Closed-walk bounds for the Γ-matrix Kitaev model on a five-coordinated hexagonal net, K = (1, 3, 1)

Spins 3/2, each with five anticommuting Hermitian matrices Γ that square to 1, sit on an infinite five-coordinated hexagonal net. Its 3D cell has six sites (A1 to A6), and A5(−1,−1,0) is A5 shifted by (−1,−1,0) cells. Each cell's 15 bonds form three symmetry classes:
class 1, K₁ = 1: A1–A3, A2–A6, A4–A5 (making dimers)
class 2, K₂ = 3: A1–A2, A1–A5(−1,−1,0), A2–A4(0,−1,−1), A3–A4, A3–A6(−1,0,0), A5–A6(0,0,1) (making chains)
class 3, K₃ = 1: A1–A2(0,0,1), A1–A5(−1,−1,−1), A2–A4(0,−1,0), A3–A4(0,0,−1), A3–A6(−1,0,1), A5–A6 (making chains)
A site uses a different Γ for each of its bonds in H = Σ K ΓᵢΓⱼ. Bound the ground-state energy per site, e, without assuming a flux sector.

Bounds are rounded outwards (lower ones down, upper ones up), and any percentage after “over” down. Gaps come from the printed bounds.

Kitaev's mapping turns H into free Majorana fermions with conserved bond signs uᵢⱼ = −uⱼᵢ = ±1. For the best signs, e = −⟨|ε|⟩/2, averaged over the eigenvalues ε of Mᵢⱼ = iKuᵢⱼ. Row sums show |ε| ≤ 9. The moments μₙ = ⟨εⁿ⟩ count closed walks, and odd loops cancel against their reverses. Let w₁ be the mean product of iu around these loops, from −1 (π flux) to 1:
w₁: A1–A2–A4(0,−1,0)–A2(0,0,1), six squares a cell
With ΣK² = 21 at A1,
  μ₂ = 21
  μ₄ = 717 + 72w₁
  μ₆ = 28437 + 6912w₁ + 3834v
where −1 ≤ v ≤ 1 averages the 45 further loops a cell that 6 steps can trace.

Cauchy–Schwarz gives e ≥ −√μ₂/2 ≥ −2.2913. An even polynomial that touches t = |ε| from above at 4 and 7 uses more:
  116816 + 13605t² − 158t⁴ + t⁶ − 74536t = (t − 4)²(t − 7)²(149 + 22t + t²) ≥ 0.
Averaging gives 74536⟨|ε|⟩ ≤ 317672 − 4464w₁ + 3834v, which is at most 325970, at w₁ = −1 and v = 1. So e ≥ −162985/74536 > −2.1867.

For a trial sector, take u = 1 along each bond as listed, but −1 on A2–A6, A1–A5(−1,−1,0), A2–A4(0,−1,−1) and A3–A6(−1,0,0), repeated in every cell. Then w₁ = −1, and this sector has μ₄ = 645 and μ₆ = 23199. Hölder's inequality gives e ≤ −√(μ₂³/μ₄)/2 ≤ −1.8946, and polynomials under |ε| of degree 8 and 32 give −2.0672 and −2.1372. An uncertified band sum is −2.1374.

Any even polynomial above |ε| on [0, 9] bounds e from below once every loop is given its worst flux. A linear program picks one of each degree, and Sturm's theorem checks it. The last two columns describe the uncertified optimum, and like the gap they use the loop relations.
degree | loop types | e ≥ | with loop relations | relative gap to −2.1372 | touches at t | w₁
2 | 0 | −2.2913 | −2.2913 | 7.2% | 4.6 | –
4 | 1 | −2.2265 | −2.2265 | 4.2% | 4.2, 9.0 | −1
6 | 9 | −2.1835 | −2.1559 | 0.87% | 3.0, 6.2 | −1
8 | 32 | −2.1805 | −2.1505 | 0.62% | 2.9, 6.0, 9.0 | −1
10 | 237 | −2.1803 | −2.1416 | 0.21% | 2.5, 5.0, 6.6 | −0.99
The 6802 loop relations at degree 10 are among the linear inequalities that follow when two loops' signs fix that of a third.

The best lower bound is the table's entry for degree 10 with loop relations, from a separate polynomial that isn't printed. So −2.1416 ≤ e ≤ −2.1372. At degree 10 with the loop relations, w₁ ≥ −0.77 would force e ≥ −2.1370, so over 88% of those squares have π flux.